Weighted clusters for the transverse-field Ising antiferromagnet on the trellis lattice with the diagonals of its squares, J = (0.5, 1, 1, 0.2), h = 0.8

Spins 1/2 with Pauli matrices X, Y, Z sit on the infinite trellis lattice with the diagonals of its squares. Its 2D cell has two sites (A1, A2), and A1(1,0) is A1 shifted by (1,0) cells. Each cell's seven bonds form four symmetry classes:
class 1, J₁ = 0.5: A1–A1(1,0), A2–A2(1,0) (making chains)
class 2, J₂ = 1: A1–A2(0,−1), A1–A2(1,−1) (making chains)
class 3, J₃ = 1: A1–A2 (making dimers)
class 4, J₄ = 0.2: A1–A2(1,0), A1–A2(−1,0) (diagonals, making chains)
H = Σ J ZᵢZⱼ − h Σ Xᵢ counts each bond once, with h = 0.8. Bound the ground-state energy per site, e.

Bounds are rounded outwards (lower ones down, upper ones up). Gaps and percentages come from the printed numbers.

Let z₁, z₂, z₃, z₄ be the means of ⟨ZZ⟩ over each class and x that of ⟨X⟩ over the sites. Then e = 0.5 z₁ + z₂ + 0.5 z₃ + 0.2 z₄ − 0.8 x. A site's X term anticommutes with its half of its bonds, of norm 2.2. Their squares add, so e ≥ −√(0.8² + 2.2²) ≥ −2.3410.

Any state bounds e from above. These repeat a unit along the given cell vectors, perhaps with commuting or disjoint gates on top, so that interval arithmetic can evaluate them on the infinite lattice.
optimized unit | repeated by | e ≤
two unentangled spins | (1,0) (0,1) | −1.3333
two spins with 7 commuting gates exp(−iθSᶻSᶻ), one a bond, in local axes | (1,0) (0,1) | −1.3369
one 14-site cluster | (3,1) (1,−2) | −1.3361
one 14-site cluster joined by three 4-site gates | (3,1) (1,−2) | −1.3372

For Anderson's cluster bound, spread one cell's total couplings, 1 for z₁, 2 for z₂, 1 for z₃, 0.4 for z₄ and −1.6 for x, over the matching terms in a cluster, to make an operator W. Averaged over its symmetry copies, ⟨W⟩ = 2e in the ground state, so e ≥ λ/2 for its lowest eigenvalue λ. The weights can be tuned, and other terms added with weights that cancel over equivalent places, since neither changes that average. These are five of 38 clusters tried with tuned weights, each the best trade-off of bound and simplicity in its size range, except II, picked as a weaker contrast:
I, A1 with five of its seven neighbours: A1, A2, A2(1,0), A2(−1,0), A2(0,−1), A2(1,−1)
II, a tetrahedron with two of its ten neighbours: A1, A2, A1(1,0), A2(1,0), A1(0,1), A2(1,−1)
III, a class-2 bond with six of its ten neighbours: A1, A2(0,−1), A1(−1,0), A2(1,−1), A2, A1(0,−1), A2(1,0), A1(−1,−1)
IV, a class-3 bond with its eight neighbours: A1, A2, A1(1,0), A1(−1,0), A2(1,0), A2(−1,0), A1(0,1), A2(0,−1), A1(−1,1), A2(1,−1)
V, A1 with its seven neighbours and five further sites: A1, A2, A1(1,0), A1(−1,0), A2(0,−1), A2(1,−1), A1(0,−1), A1(1,−1), A2(1,−2), A2(1,0), A2(−1,0), A1(0,1), A1(−1,1)

The table has certified lower bounds on e, with the number of free weights in brackets. The gap is from a row's best bound to the best trial state's energy, relative to that energy's magnitude, 1.3372.
cluster | sites | bonds by class | equal weights | tuned weights | added pair terms | added three-site terms | gap | seconds
I | 6 | 3+2+1+2 | −1.7086 | −1.3452 (4) | −1.3434 (9) | −1.3432 (11) | 0.45% | 0.3
II | 6 | 2+4+2+2 | −1.3608 | −1.3585 (1) | none free | none free | 1.6% | 0.3
III | 8 | 4+3+2+4 | −1.6813 | −1.3407 (6) | −1.3393 (18) | −1.3390 (59) | 0.13% | 3
IV | 10 | 6+8+3+4 | −1.3728 | −1.3390 (5) | −1.3382 (14) | −1.3381 (58) | 0.067% | 12
V | 13 | 7+10+5+6 | −1.3522 | −1.3383 (19) | not run | not run | 0.082% | 19
On IV, tuned weights close 95% of the gap from −1.3728, added pair terms 2.2% and added three-site terms 0.28%.

Number the sites of III from 1 to 8. Each row's terms share its weight evenly.
for | terms | equal weight | mean in a ground state of that W | tuned weight
z₁ | 1–3, 2–4 | 0.5 | 0.909 | 0.66
z₁ | 5–7, 6–8 | 0.5 | −0.559 | 0.34
z₂ | 1–2 | 2/3 | −0.972 | 1.09
z₂ | 1–4, 2–3 | 4/3 | −0.918 | 0.91
z₃ | 1–5, 2–6 | 1 | −0.942 | 1
z₄ | 1–7, 2–8 | 0.2 | 0.553 | 0.41
z₄ | 3–5, 4–6 | 0.2 | −0.880 | −0.01
x | 1, 2 | −0.4 | 0.152 | −1.33
x | 3, 4 | −0.4 | 0.379 | −0.06
x | 5, 6 | −0.4 | 0.292 | −0.2
x | 7, 8 | −0.4 | 0.824 | −0.01
Equal weights let z₁ be −0.559 on 5–7 but 0.909 on the equivalent 1–3. Tuning gives these two terms the weights 0.17 and 0.33, and both means become 0.830 in a mixture of the tuned W's lowest states. With these rounded weights, interval Cholesky factorization proves W ≥ −2.6814, so e ≥ −1.3407.

That optimum still tells apart operators that the lattice makes equivalent. Added terms equalize the set below, the best of up to four tried, using two of the twelve further free weights.
added terms | mean beforehand | weight
Y₂Y₅, Y₁Y₆ | −0.015 | 0.034
Y₃Y₆, Y₄Y₅ | −0.079 | −0.028
Y₄Y₇, Y₃Y₈ | −0.072 | −0.006
The eleven earlier weights are now 0.61, 0.39, 1.047, 0.953, 1, 0.464, −0.064, −1.348, −0.075, −0.163, −0.014. With this rounding, W ≥ −2.6802, so e ≥ −1.3401, a gain of 0.0006. The table's −1.3393 comes from a separate certificate, with all 18 free weights tuned to seven decimals.

The best lower bound is the table's entry for IV with added three-site terms, whose certificate isn't printed. So −1.3381 ≤ e ≤ −1.3372. Diagonalizing 16 sites with periods (3,1) (2,−2) gives an uncertified −1.3374.

Retuning cluster IV, without added terms, at other values of h gives these bounds, beside some of its uncertified means:
h | e ≥ | x
0.2 | −1.2084 | 0.08
0.4 | −1.2337 | 0.17
0.6 | −1.2767 | 0.26
1 | −1.4252 | 0.51
1.2 | −1.5476 | 0.72
1.6 | −1.8620 | 0.84
Used as a trial state at another h, the original ground state has energy e + (−x)(h − 0.8), which can't be below that row's bound. Since e ≤ −1.3372, h = 1 gives x ≤ (−1.4252 + 1.3372)/(−0.2) ≤ 0.440 and h = 0.6 gives x ≥ (−1.2767 + 1.3372)/0.2 ≥ 0.302.